Contact wells on a network of wires

A network has the vertices A, B, C, D, E, wires of lengths AB = 1, AC = 1, CD = 2, AE = 1 and BD = 1, and two infinite leads at A and one infinite lead at E. A continuous ψ on it has the energy ∫ψ′² − Σgᵢψ(i)², with g = (3, −1, 2, 3/2, 3) at the vertices. Enclose the lowest energy E₀.

Bounds are rounded outwards (lower ones down, upper ones up). Gaps and percentages come from the rounded numbers as printed.

At fixed values v on the wells, the least ∫(ψ′² + κ²ψ²) is κv·Mv. A stretch of length L adds coth κL to M's diagonal at both ends and −1/sinh κL between them, and a half-line adds 1. So E₀ ≥ −κ² exactly when κM − diag g ≥ 0, and as no off-diagonal entry is positive it is enough that κ(Mv)ᵢ ≥ gᵢvᵢ for one positive v. Rational e^κ makes M rational.

κ = ln 6 gives (coth, 1/sinh) = (37/35, 12/35) for L = 1 and (1297/1295, 72/1295) for L = 2. With v = (1, 1, 1, 1, 1),
  (29/7) ln 6 ≥ 3, as (Mv)₁ = 181/35 − 12/35 − 12/35 − 12/35 = 29/7
  (10/7) ln 6 ≥ −1, as (Mv)₂ = −12/35 + 74/35 − 12/35 = 10/7
  (430/259) ln 6 ≥ 2, as (Mv)₃ = −12/35 + 2666/1295 − 72/1295 = 430/259
  (430/259) ln 6 ≥ 3/2, as (Mv)₄ = −12/35 − 72/1295 + 2666/1295 = 430/259
  (12/7) ln 6 ≥ 3, as (Mv)₅ = −12/35 + 72/35 = 12/7
so E₀ ≥ −ln²6 > −3.22.

κ = ln(9/2) gives (coth, 1/sinh) = (85/77, 36/77) for L = 1 and (6577/6545, 648/6545) for L = 2. With v = (1, 1, 1, 1, 5),
  (157/77) ln(9/2) ≥ 3, as (Mv)₁ = 409/77 − 36/77 − 36/77 − 180/77 = 157/77
  (14/11) ln(9/2) ≥ −1, as (Mv)₂ = −36/77 + 170/77 − 36/77 = 14/11
  (1442/935) ln(9/2) ≥ 2, as (Mv)₃ = −36/77 + 13802/6545 − 648/6545 = 1442/935
  (1442/935) ln(9/2) ≥ 3/2, as (Mv)₄ = −36/77 − 648/6545 + 13802/6545 = 1442/935
  (774/77) ln(9/2) ≥ 15, as (Mv)₅ = −36/77 + 810/77 = 774/77
so E₀ ≥ −ln²(9/2) > −2.27.

κ = ln 4 gives (coth, 1/sinh) = (17/15, 8/15) for L = 1 and (257/255, 32/255) for L = 2. Then v = (0, 0, 0, 0, 1) has Mv = (−8/15, 0, 0, 0, 32/15), and κv·Mv = (32/15) ln 4 < 3 = Σgv². So E₀ ≤ −ln²4 < −1.92.

So −2.27 ≤ E₀ ≤ −1.92, a gap of 16% of |E₀|. Numerically (uncertified) E₀ ≈ −2.185. On the same scale the lower bounds −3.22 and −2.27 miss it by 47% and 3.9%, and the upper by 12%.